Three strictly correlated electrons in a row of two model atoms

On a continuous line, the density ρ is a sum of normalized peaks, with weights 1.5 for exp(−|x|) and 1.5 for exp(−2|x − 3|). Pairs at distance d repel with w = exp(−d/4). V is the least mean repulsion of any plan, a joint distribution of the three positions with density ρ.

Bounds on the repulsion are rounded outwards (lower ones down, upper ones up), but the terms of a sum to the nearest. Gaps come from the printed numbers.

Let N(x) be the mean number to the left of x. For falling, convex w, Seidl's plan is optimal (Colombo, De Pascale and Di Marino): draw t uniformly from (0, 1), and put the electrons where N(x) = t, t + 1 and t + 2. It keeps the count in every interval as steady as whole numbers allow. Here the electrons' territories meet at x = 0.40 and 2.84.

To bound its energy, cut t into K equal slices. Since w is convex, a pair's mean repulsion in a slice is at least w at its mean distance (Jensen), and at most the chord of w there, drawn across all distances that the positions' ranges allow (w at the least, if they are unbounded). For K = 5, with the chords from unrounded positions:
t | ranges of the positions | mean positions | repulsion ≥ | ≤
0 to 0.2 | −∞ to −1.32, 0.40 to 0.88, 2.84 to 2.99 | −2.322, 0.622, 2.919 | 0.4790 + 0.2698 + 0.5631 ≥ 1.311 | 1.569
0.2 to 0.4 | −1.32 to −0.63, 0.88 to 1.62, 2.99 to 3.14 | −0.94, 1.23, 3.06 | 0.5813 + 0.3679 + 0.6329 ≥ 1.582 | 1.598
0.4 to 0.6 | −0.63 to −0.23, 1.62 to 2.28, 3.14 to 3.35 | −0.41, 1.98, 3.24 | 0.5502 + 0.4015 + 0.7298 ≥ 1.681 | 1.692
0.6 to 0.8 | −0.23 to 0.07, 2.28 to 2.63, 3.35 to 3.71 | −0.07, 2.47, 3.51 | 0.5299 + 0.4086 + 0.7711 ≥ 1.709 | 1.716
0.8 to 1 | 0.07 to 0.40, 2.63 to 2.84, 3.71 to ∞ | 0.223, 2.739, 4.255 | 0.5331 + 0.3649 + 0.6845 ≥ 1.582 | 1.776

Averaging over the slices, with the last upper bound standing for V in gap/V:
K | V ≥ | V ≤ | gap/V | time
1 | 1.56 | 2.55 | 63% | 0.01 s
2 | 1.56 | 1.93 | 23% | 0.01 s
5 | 1.5730 | 1.6702 | 6.2% | 0.03 s
20 | 1.5775 | 1.5940 | 1.0% | 0.06 s
100 | 1.57858 | 1.58102 | 0.15% | 0.3 s
500 | 1.57876 | 1.57916 | 0.025% | 1 s

The dual certificate is the Kantorovich potential u, whose slope at x is the leftward force from the other electrons when one is at x. With u(−∞) = 0, uncertified and from unrounded positions:
x | ρ | N(x) | the others | u′ | u
−4 | 0.014 | 0.014 | 0.4, 2.9 | 0.13 | 0.51
−3 | 0.037 | 0.037 | 0.5, 2.9 | 0.16 | 0.66
−2 | 0.10 | 0.102 | 0.6, 2.9 | 0.20 | 0.84
−1 | 0.28 | 0.276 | 1.1, 3.0 | 0.24 | 1.06
0 | 0.75 | 0.752 | 2.6, 3.6 | 0.23 | 1.30
1 | 0.30 | 1.238 | −1.1, 3.0 | 0.005 | 1.40
2 | 0.30 | 1.500 | −0.4, 3.2 | 0.05 | 1.42
3 | 1.5 | 2.213 | −1.3, 0.9 | −0.23 | 1.43
4 | 0.22 | 2.885 | 0.2, 2.7 | −0.28 | 1.15
5 | 0.033 | 2.981 | 0.4, 2.8 | −0.22 | 0.90

Moving the peaks, with their shapes fixed (K = 200):
centres | V ≥ | V ≤
0, 1.5 | 1.9364 | 1.9378
0, 2.25 | 1.7547 | 1.7560
0, 4.5 | 1.28623 | 1.28712
0, 6 | 1.07593 | 1.07673